Flux 0 or π in the extended Hubbard model on a chain with four-rings and four sites per cell

Spin-½ electrons move on an infinite one-dimensional lattice with sites A, B, C and D in each cell. Each cell's bonds, with the far end's cell offset in brackets, are of four types:
  α: A–B, A–D
  β: B–C, C–D
  γ: A–C(1)
  δ: C–C(1)
Coordination numbers are 3 for A, 2 for B and D, and 5 for C.

  H = Σ_bonds [−t T_ij + V n_i n_j] + Σ_sites U d_i,

with T_ij = Σ_σ (c†_iσ c_jσ + h.c.), n_i = n_i↑ + n_i↓ and d_i = n_i↑ n_i↓. Here t = 1, V = 1 and U = 2. In a second model t has the opposite sign on B–C and C–D, in every cell. Which has the lower ground-state energy per site e, at n = 1/4, 1/2, 1, 5/4 and 3/2 electrons per site?

Bounds are rounded outwards (lower ones down, upper ones up). Gaps come from the printed numbers.

Only the product of signs around a ring matters. The mean diagonal element of the k-th power of the matrix −t_ij sums closed walks of k steps. For k = 2 to 6 it is 3, 0, 24, 0 and 225 in the first model, and 3, 0, 16, 0 and 93 in the second, so rings of four sites tell them apart.

Lower bounds come from Anderson's argument. In a symmetry-averaged state equivalent terms have equal means, so one cell of H − μ Σ n_i has the same mean as any cluster operator h with the same total coefficient for each type of term. That mean is at least the lowest level of h over all particle numbers. The equivalent sites are B ~ D. In the second model the symmetries may change signs of c, so within a type a hopping on a reversed bond counts with a minus sign. The coefficients are optimized on the sites A0 B0 C0 C1, and then on A0 B0 C0 A1 B1 C1 D1 C2, there with T_ij and S_i·S_j allowed on further pairs (S_i the spin at i), in 20 s a point. Sites are named by position, so B1 is site B of cell 1. Upper bounds are from matrix-product states of bond dimension up to 56. The gap between the two is given relative to the energy that the upper bound gains over uncorrelated sites, filled at random so as to minimize just the on-site terms.

For the first model at n = 1, with sites numbered from 1 as listed, the coefficients on four sites, at μ = 3.7, round to
  h = −2 T_12 − 2 T_23 − T_14 − T_34 + 2 d_1 + 4 d_2 + 1.4 d_3 + 0.6 d_4 + 2 n_1 n_2 + 2 n_2 n_3 + n_1 n_4 + n_3 n_4 − 3.7 n_1 − 7.4 n_2 − 2.94 n_3 − 0.76 n_4.
With 0, 1, 2, … electrons the lowest levels are about 0.00, −8.91, −14.92, −15.581, −15.591, −13.72, −11.19, −5.19, 2.40. The proved minimum gives e ≥ [−15.5910 + 3.7 × 4]/4 ≥ −0.198. A separate certificate, not shown, has less rounded coefficients, and its own minimum over all particle numbers gives −0.196.

For the second, the coefficients on four sites, at μ = 2, round to
  h = −2 T_12 + 2 T_23 − T_14 − T_34 + 2 d_1 + 4 d_2 + 0.97 d_3 + 1.03 d_4 + 2 n_1 n_2 + 2 n_2 n_3 + n_1 n_4 + n_3 n_4 − 2 n_1 − 4 n_2 − 1.49 n_3 − 0.51 n_4.
The levels are about 0.00, −5.92, −9.28, −10.209, −10.212, −6.21, −1.27, 6.08, 16.00. The proved minimum gives e ≥ [−10.2118 + 2 × 4]/4 ≥ −0.553.

The table's other lower bounds, including all those on 8 sites, come from separate certificates that are not shown. Unless stated otherwise, what follows uses the better lower bound in each row.
n | model | lower bound, 4 sites | lower bound, 8 sites | upper bound | uncorrelated sites | gap
1/4 | first | −0.780 | −0.711 | −0.640 | 0.094 | 9.7%
1/4 | second | −0.576 | −0.537 | −0.529 | 0.094 | 1.3%
1/2 | first | −1.212 | −0.826 | −0.814 | 0.375 | 1.0%
1/2 | second | −0.900 | −0.780 | −0.767 | 0.375 | 1.1%
1 | first | −0.196 | 0.157 | 0.168 | 1.500 | 0.83%
1 | second | −0.553 | 0.059 | 0.174 | 1.500 | 8.7%
5/4 | first | 0.934 | 1.168 | 1.218 | 2.844 | 3.1%
5/4 | second | 0.550 | 1.002 | 1.069 | 2.844 | 3.8%
3/2 | first | 2.494 | 2.670 | 2.722 | 4.375 | 3.1%
3/2 | second | 2.415 | 2.613 | 2.633 | 4.375 | 1.1%

The second energy minus the first lies, at
  n = 1/4: between −0.537 + 0.640 = 0.103 and −0.529 + 0.711 = 0.182, so the first model is lower.
  n = 1/2: between −0.780 + 0.814 = 0.034 and −0.767 + 0.826 = 0.059, so the first model is lower.
  n = 1: between 0.059 − 0.168 = −0.109 and 0.174 − 0.157 = 0.017, so these bounds do not decide. The trial energies differ by 0.006.
  n = 5/4: between 1.002 − 1.218 = −0.216 and 1.069 − 1.168 = −0.099, so the second model is lower.
  n = 3/2: between 2.613 − 2.722 = −0.109 and 2.633 − 2.670 = −0.037, so the second model is lower.
The 4-site bounds already decide n = 1/4. By continuity the two energies cross between n = 1/2 and 5/4.